Lower bounds from spin-reflection positivity for [4]radialene in the Pariser–Parr–Pople model

The molecule is C₈H₈, with the SMILES C=C1C(=C)C(=C)C1=C. Its eight carbons, numbered in that order, have one π orbital each, and the eight bonds are 1–2–3–4, 5–6, 7–8, 2–7, 3–5 and 5–7. The Hamiltonian is H = −Σ tᵢⱼhᵢⱼ + U Σ nᵢ↑nᵢ↓ + Σ Vᵢⱼ(nᵢ − 1)(nⱼ − 1), where hᵢⱼ = Σσ (c†ᵢσ cⱼσ + h.c.) hops along a bond. The hopping tᵢⱼ is 2.2 eV on 2–3, 2–7, 3–5 and 5–7, and 2.6 eV on the other bonds, with U = 11.26 eV. The geometry is idealized as flat, with bonds of 1.4 Å, regular rings and radial bonds from the rings. The last sum has each pair of atoms once. At r Å apart, Vᵢⱼ is Ohno's form U/√(1 + (Ur/14.4)²) rounded to 0.01 eV, which at the shortest distances gives 7.59 eV at 1.40 Å, 6.11 eV at 1.98 Å and 4.99 eV at 2.59 Å.

E(M) is the lowest energy of this finite lattice model with eight π electrons and Sᶻ = M, that is, with total spin at least M. We certify these energies and the spin gap.

Bounds are rounded outwards (lower ones down, upper ones up), unless marked ≈. Differences and percentages come from the printed numbers, and errors marked < are rounded up.

Atoms 1, 3, 6 and 7 form one sublattice, against four in the other, and we start from half the difference, M = 0. Exchange particles and holes for the down spins, with a sign on one sublattice. A state becomes a 70×70 matrix W, indexed by the occupations a of four up electrons and b of four down holes. H acts as L(W) = TW + WT + D∘W, where T is the spinless hopping, ∘ multiplies entries, and D(a, b) = ½Σᵢⱼ Vᵢⱼ(aᵢ − bᵢ)(aⱼ − bⱼ) with Vᵢᵢ = 11.26 eV. Moving one electron from atom 1 to 2 costs D = 11.26 − 7.59 = 3.67 eV. The matrix V has no eigenvalue below 1.63 eV, so the cross term −a·Vb is minus a Gram matrix.

Replacing a Hermitian W by |W| can't raise that term and changes no other, so some lowest state has W₀ ⪰ 0 (Lieb). If W ≻ 0 and L(W) ⪰ eW, then E(0) tr(W₀W) = tr(W₀L(W)) ≥ e tr(W₀W). This matrix form of Barta's bound needs only 70×70 factorizations for 4,900 amplitudes. The Hückel levels are ±5.606, ±2.600 (twice) and ±1.206 eV. W = 1 has L(W) = 2T, so the lowest four give e ≈ 2×(−12.012) = −24.024 eV. The best determinant found gives −15.99448 eV and a converged Lanczos vector −17.30162 eV. Errors below are measured from the latter, as shares of the correlation energy between the two, 1.30714 eV.

The matrix exp(−βT) is a projected spin-density-wave state, and multiplying its entries by exp(−gD), a Jastrow factor, keeps it positive (β and g are in 1/eV). With tr W² = 1 and δ = 10⁻⁷ added to the diagonal, the largest e and the Rayleigh quotient bracket E(0) (a dash is below −100):

β | g = 0 | g = 0.02 | g = 0.05 | g = 0.07 | g = 0.1
0.3 | [−26.0, −15.4] | [−19.2, −15.2] | [−18.6, −14.8] | [−18.8, −14.4] | [−19.2, −13.7]
0.5 | [–, −16.45] | [−55, −16.66] | [−19.7, −16.73] | [−17.96, −16.64] | [−18.6, −16.31]
0.7 | [–, −16.34] | [−95, −16.74] | [−32, −17.08] | [−19.3, −17.14] | [−18.7, −17.02]
1.5 | [–, −15.8] | [–, −16.43] | [−57, −16.96] | [−41, −17.15] | [−36, −17.209]
3 | [–, −15.8] | [–, −16.38] | [–, −16.92] | [–, −17.12] | [–, −17.19]
10 | [–, −15.8] | [–, −16.38] | [–, −16.92] | [–, −17.12] | [–, −17.19]

The best lower bound here, at β = 0.5 and g = 0.07, errs by 50%, and the best upper bound, at β = 1.5 and g = 0.1, by 7.1%. The latter state's own lower bound is worse than that of W = 1. Lanczos vectors grown from W = 1 needn't be positive, so δ is tuned for their lower bounds.

steps | least eigenvalue of W | δ | E(0) ≥ | error | E(0) ≤ | error
4 | −0.04 | 0.1 | −19.12 | 139% | −14.736 | 196%
8 | −0.009 | 0.1 | −17.94 | 49% | −17.265 | 2.8%
12 | 2×10⁻⁵ | 0.001 | −17.334 | 2.5% | −17.30144 | 0.014%
16 | 8×10⁻⁵ | 0.001 | −17.315 | 1.0% | −17.30162 | <0.0008%

After 42 Lanczos steps, W's eigenvalues begin 0.939, 0.200, 0.155, 0.149 and 0.149. With δ = 10⁻⁷ it proves −17.30163 ≤ E(0) ≤ −17.30162 eV, in 0.04 s. Other sectors go the same way.

M | size of W | free electrons | E(M) ≥ | E(M) ≤ | E(M) − E(M − 1)
0 | 70 | −24.024 | −17.3017 | −17.3016 | –
1 | 56 | −21.612 | −15.1311 | −15.1310 | [2.1705, 2.1707]
2 | 28 | −16.412 | −11.7444 | −11.7443 | [3.3866, 3.3868]
3 | 8 | −11.212 | −7.8772 | −7.8771 | [3.8671, 3.8673]
4 | 1 | 0.000 | 0.0000 | 0.0000 | [7.8771, 7.8772]

So the ground state is a singlet, and the lowest state of higher spin is 2.1705 to 2.1707 eV above it, against 2.412 eV for free electrons.